The one-dimensional soft-Coulomb model of [Li–H–He]²⁺

Four electrons on a continuous line repel by w(r) = 1/√(r² + 0.25), in atomic units. Fixed nuclei of charges 3, 1 and 2 at x = −2.5, 0 and 2.5 attract each with v(x) = −3/√((x + 2.5)² + 0.25) − 1/√(x² + 0.25) − 2/√((x − 2.5)² + 0.25). E is the lowest singlet, and E′ the second singlet. Nuclear repulsion is not included.

Bounds, including those on v and orbital energies, are rounded outwards (lower ones down, upper ones up). Gaps come from the printed numbers.

Cutting the line at ±9 with Neumann conditions can only lower E, and v ≥ −0.745 outside. With one, two, three or four electrons out there, their repulsion dropped and the rest bounded as below, the energy is at least −12.089 − 0.745 = −12.834, −8.784 − 2 × 0.745 = −10.274, −5.094 − 3 × 0.745 = −7.329 or −4 × 0.745 = −2.980. So a lower bound for |x| < 9 holds on the whole line, up to −12.834.

At the nuclei, v(−2.5) = −6 − 1/√6.5 − 2/√25.25 = −6.790, v(0) = −3/√6.5 − 2 − 2/√6.5 = −3.961 and v(2.5) = −3/√25.25 − 1/√6.5 − 4 = −4.989. Inside the cuts, orbitals 1 to 6 have energies of at least −5.094, −3.729, −3.294, −2.727, −2.104, −1.662. Dropping w gives E ≥ −2 × 5.094 − 2 × 3.729 = −17.646.

A preliminary trial state gives E ≤ −14.15. Bazley's inequality w ≥ P[P(w + c)⁻¹P]⁻¹P − c holds for any projection P and shift c > 0. If P keeps the orbital products with energy under the cutoff −14.15 + 6c, all others stay at or above −14.15, and a finite matrix gives the bound. Projected singly, the pairs in the orbitals (1,1,2,2), even or odd under exchange, would trade means for harmonic means:
pair | number | ⟨w⟩ | 1/⟨1/(w + 0.2)⟩ − 0.2
(1,1) even | 1 | 1.453 | 1.317
(1,2) odd | 3 | 0.222 − 0.001 ≈ 0.221 | 0.215
(1,2) even | 1 | 0.222 + 0.001 ≈ 0.223 | 0.215
(2,2) even | 1 | 1.280 | 1.068
First order is about −17.646 + 1.453 + 3 × 0.221 + 0.223 + 1.280 ≈ −14.027. The cutoff −12.95 keeps 79 singlets and gives −14.253. The best trial state's main configurations in the first eight orbitals have these uncertified weights.
orbitals | energy | in that matrix's lowest state | in the best trial state
(1,1,2,2) | −2 × 5.094 − 2 × 3.729 = −17.646 | 0.8838 | 0.8516
(1,1,2,3) | −2 × 5.094 − 3.729 − 3.294 = −17.211 | 0.0620 | 0.0788
(1,1,2,4) | −2 × 5.094 − 3.729 − 2.727 = −16.644 | 0.0134 | 0.0172
(1,1,3,3) | −2 × 5.094 − 2 × 3.294 = −16.776 | 0.0090 | 0.0105
(1,1,2,6) | −2 × 5.094 − 3.729 − 1.662 = −15.579 | 0.0082 | 0.0095
(1,1,3,4) | −2 × 5.094 − 3.294 − 2.727 = −16.209 | 0.0055 | 0.0064
(1,2,2,5) | −5.094 − 2 × 3.729 − 2.104 = −14.656 | 0.0020 | 0.0026
all others | – | 0.0161 | 0.0234

Rayleigh–Ritz with walls at ±9 gives upper bounds, and gaps are relative to w's effect, 3.48.
c | cutoff | Neumann states | lower | upper | gap | time
0.2 | −12.95 | 79 | −14.253 | −14.154 | 2.8% | 0.11 s
0.5 | −11.15 | 253 | −14.210 | −14.166 | 1.3% | 0.19 s
1 | −8.15 | 1128 | −14.188 | −14.171 | 0.49% | 1.2 s
So −14.188 ≤ E ≤ −14.171. Removing electrons in turn (the least spin is lowest, by Lieb–Mattis) leaves [Li–H–He]³⁺ in [−12.084, −12.073], costing 2.087 to 2.115, then [Li–H–He]⁴⁺ in [−8.78263, −8.78245], costing 3.29037 to 3.30155, then [Li–H–He]⁵⁺ in [−5.09367, −5.09366], costing 3.68878 to 3.68897.

The same method encloses the other state.
state | bound without w (inside the cuts) | main orbitals and weight | lower | upper | minus E
second singlet | −17.211 | (1,1,2,3), 76% | −13.811 | −13.794 | [0.360, 0.394]

Moving the three nuclei gives:
spacings | nuclear repulsion | that plus E | E′ − E
1.5, 1.5 | 5w(1.5) + 6w(3) = 5.1351 | [−11.117, −11.100] | [0.979, 1.025]
2, 2 | 5w(2) + 6w(4) = 3.9138 | [−11.097, −11.069] | [0.608, 0.666]
2.5, 2.5 | 5w(2.5) + 6w(5) = 3.1552 | [−11.033, −11.015] | [0.360, 0.394]
3, 3 | 5w(3) + 6w(6) = 2.6405 | [−11.008, −10.977] | [0.191, 0.252]
4, 4 | 5w(4) + 6w(8) = 1.9889 | [−11.010, −10.956] | [0.054, 0.152]